The order of levels in a quartic potential with a 1/r⁴ core in three dimensions

(a) A particle in three dimensions has H = −∇² + V with V = r⁴ + 1/(4r⁴) (ħ²/2m = 1). Let E(n, ℓ) be the level with n radial nodes and angular momentum ℓ ≥ 0. Place E(1, 1) among the nodeless levels E(0, ℓ).
(b) Place E(1, 2) among the nodeless levels E(0, ℓ). The rest is as in (a).

Bounds are rounded outwards (lower ones down, upper ones up). Percentages come from the rounded numbers as printed.

(a) Sector ℓ = 1. Writing ψ = rYf(r), with Y a spherical harmonic, makes f a radial function in 5 dimensions, with ∇²f = f″ + 4f′/r and weight r⁴. The isotonic potential V₀ = 361r²/64 + 45/(16r²) has levels eₙ = (19/8)(4n + 13/2). Since
  r⁴(V − V₀ + 9) = r⁸ − 361r⁶/64 + 9r⁴ − 45r²/16 + 1/4 = (r⁴ − 361r²/128 + 1/2)² + 751r⁴/16384 + r²/128 ≥ 0
min–max gives E(1, 1) ≥ 399/16 − 9 = 255/16.

Take φ = r e^(−5r²/4) and the orthogonal χ = (r² − 7/5)φ. Matrix elements are taken as (g, Hh) = ∫(g′h′ + Vgh). Averaging over the normalized φ², ⟨rⁿ⁺²⟩/⟨rⁿ⟩ = (n + 7)/5, so ⟨1/r⁴⟩ = 5/3, ⟨1/r²⟩ = 1, ⟨r²⟩ = 7/5, ⟨r⁴⟩ = 63/25, ⟨r⁶⟩ = 693/125 and ⟨r⁸⟩ = 9009/625. Then
  (φ, Hφ) = ⟨r⁴ + 25r²/4 − 5 + 1/r² + 1/(4r⁴)⟩ = 63/25 + 35/4 − 5 + 1 + 5/12 = 1153/150
  (φ, Hχ) = ⟨r⁶ + 97r⁴/20 − 75r²/4 + 10 − 23/(20r²) − 7/(20r⁴)⟩ = 693/125 + 6111/500 − 105/4 + 10 − 23/20 − 7/12 = −163/750
  (χ, Hχ) = ⟨r⁸ + 69r⁶/20 − 1527r⁴/50 + 197r²/4 − 359/20 + 63/(50r²) + 49/(100r⁴)⟩ = 9009/625 + 47817/2500 − 96201/1250 + 1379/20 − 359/20 + 63/50 + 49/60 = 18107/1875
  ‖χ‖² = ⟨r⁴ − 14r²/5 + 49/25⟩ = 63/25 − 98/25 + 49/25 = 14/25
The Ritz values solve (E − 1153/150)(E − 18107/1050) = 26569/315000, so E(0, 1) ≤ 4363/350 − √((2509/525)² + 26569/315000) < 7.68 and E(1, 1) ≤ 4363/350 + √((2509/525)² + 26569/315000) < 17.26.

Sector ℓ = 3, where ψ = r³f(r) times a harmonic and the weight is r⁸. Take f = φ = r² e^(−3r²/2), so that f′/φ = 2/r − 3r. Averaging over the normalized φ², ⟨rⁿ⁺²⟩/⟨rⁿ⟩ = (n + 13)/6, so ⟨1/r⁴⟩ = 4/11, ⟨1/r²⟩ = 6/11, ⟨r²⟩ = 13/6 and ⟨r⁴⟩ = 65/12. Then
  kinetic = ⟨9r² − 12 + 4/r²⟩ = 39/2 − 12 + 24/11 = 213/22
  potential = ⟨r⁴ + 1/(4r⁴)⟩ = 65/12 + 1/11 = 727/132
and E(0, 3) ≤ 213/22 + 727/132 = 2005/132 < 15.19.

Sector ℓ = 4, where ψ = r⁴f(r) times a harmonic and the weight is r¹⁰. Here H ≥ inf U with U = V + div W − W² and div W = W′ + 10W/r. For W = 2r,
  div W = 22 and W² = 4r²
  U = r⁴ − 4r² + 22 + 1/(4r⁴)
  r⁴(U − 18) = r⁸ − 4r⁶ + 4r⁴ + 1/4 = r⁴(r² − 2)² + 1/4 ≥ 0
so E(0, 4) ≥ 18.

So E(0, 3) < E(1, 1) < E(0, 4), with 15.93 ≤ E(1, 1) ≤ 17.26, a width of 14% of its numerical height above E(0, 1). Numerically (uncertified), E(1, 1) ≈ 17.156, E(0, 1) ≈ 7.654, E(0, 3) ≈ 15.044 and E(0, 4) ≈ 19.379.

(b) Sector ℓ = 2. Writing ψ = r²Yf(r), with Y a spherical harmonic, makes f a radial function in 7 dimensions, with ∇²f = f″ + 6f′/r and weight r⁶. The isotonic potential V₀ = 361r²/64 + 11/(4r²) has levels eₙ = (19/8)(4n + 8). Since
  r⁴(V − V₀ + 9) = r⁸ − 361r⁶/64 + 9r⁴ − 11r²/4 + 1/4 = (r⁴ − 361r²/128 + 1/2)² + 751r⁴/16384 + 9r²/128 ≥ 0
min–max gives E(1, 2) ≥ 57/2 − 9 = 39/2.

Take φ = √r·e^(−5r²/4) and the orthogonal χ = (r² − 8/5)φ. Averaging over the normalized φ², ⟨rⁿ⁺²⟩/⟨rⁿ⟩ = (n + 8)/5, so ⟨1/r⁴⟩ = 25/24, ⟨1/r²⟩ = 5/6, ⟨r²⟩ = 8/5, ⟨r⁴⟩ = 16/5, ⟨r⁶⟩ = 192/25 and ⟨r⁸⟩ = 2688/125. Then
  (φ, Hφ) = ⟨r⁴ + 25r²/4 − 5/2 + 1/(4r²) + 1/(4r⁴)⟩ = 16/5 + 10 − 5/2 + 5/24 + 25/96 = 1787/160
  (φ, Hχ) = ⟨r⁶ + 93r⁴/20 − 35r²/2 + 21/4 − 3/(20r²) − 2/(5r⁴)⟩ = 192/25 + 372/25 − 28 + 21/4 − 1/8 − 5/12 = −439/600
  (χ, Hχ) = ⟨r⁸ + 61r⁶/20 − 1497r⁴/50 + 185r²/4 − 203/20 − 4/(25r²) + 16/(25r⁴)⟩ = 2688/125 + 2928/125 − 11976/125 + 74 − 203/20 − 2/15 + 2/3 = 4051/300
  ‖χ‖² = ⟨r⁴ − 16r²/5 + 64/25⟩ = 16/5 − 128/25 + 64/25 = 16/25
The Ritz values solve (E − 1787/160)(E − 4051/192) = 192721/230400, so E(0, 2) ≤ 30977/1920 − √((9533/1920)² + 192721/230400) < 11.086 and E(1, 2) ≤ 30977/1920 + √((9533/1920)² + 192721/230400) < 21.183.

Sector ℓ = 4, where ψ = r⁴f(r) times a harmonic and the weight is r¹⁰. Take f = φ = r^(3/2) e^(−3r²/2), so that f′/φ = 3/(2r) − 3r. Averaging over the normalized φ², ⟨rⁿ⁺²⟩/⟨rⁿ⟩ = (n + 14)/6, so ⟨1/r⁴⟩ = 3/10, ⟨1/r²⟩ = 1/2, ⟨r²⟩ = 7/3 and ⟨r⁴⟩ = 56/9. Then
  kinetic = ⟨9r² − 9 + 9/(4r²)⟩ = 21 − 9 + 9/8 = 105/8
  potential = ⟨r⁴ + 1/(4r⁴)⟩ = 56/9 + 3/40 = 2267/360
and E(0, 4) ≤ 105/8 + 2267/360 = 874/45 < 19.423.

Sector ℓ = 5, where ψ = r⁵f(r) times a harmonic and the weight is r¹². Here H ≥ inf U with U = V + div W − W² and div W = W′ + 12W/r. For W = 5r/2,
  div W = 65/2 and W² = 25r²/4
  U = r⁴ − 25r²/4 + 65/2 + 1/(4r⁴)
  r⁴(U − 1455/64) = r⁸ − 25r⁶/4 + 625r⁴/64 + 1/4 = r⁴(r² − 25/8)² + 1/4 ≥ 0
so E(0, 5) ≥ 1455/64 > 22.734.

So E(0, 4) < E(1, 2) < E(0, 5), with 19.500 ≤ E(1, 2) ≤ 21.183, a width of 17% of its numerical height above E(0, 2). Numerically (uncertified), E(1, 2) ≈ 21.0868, E(0, 2) ≈ 11.0658, E(0, 4) ≈ 19.3788 and E(0, 5) ≈ 23.9960.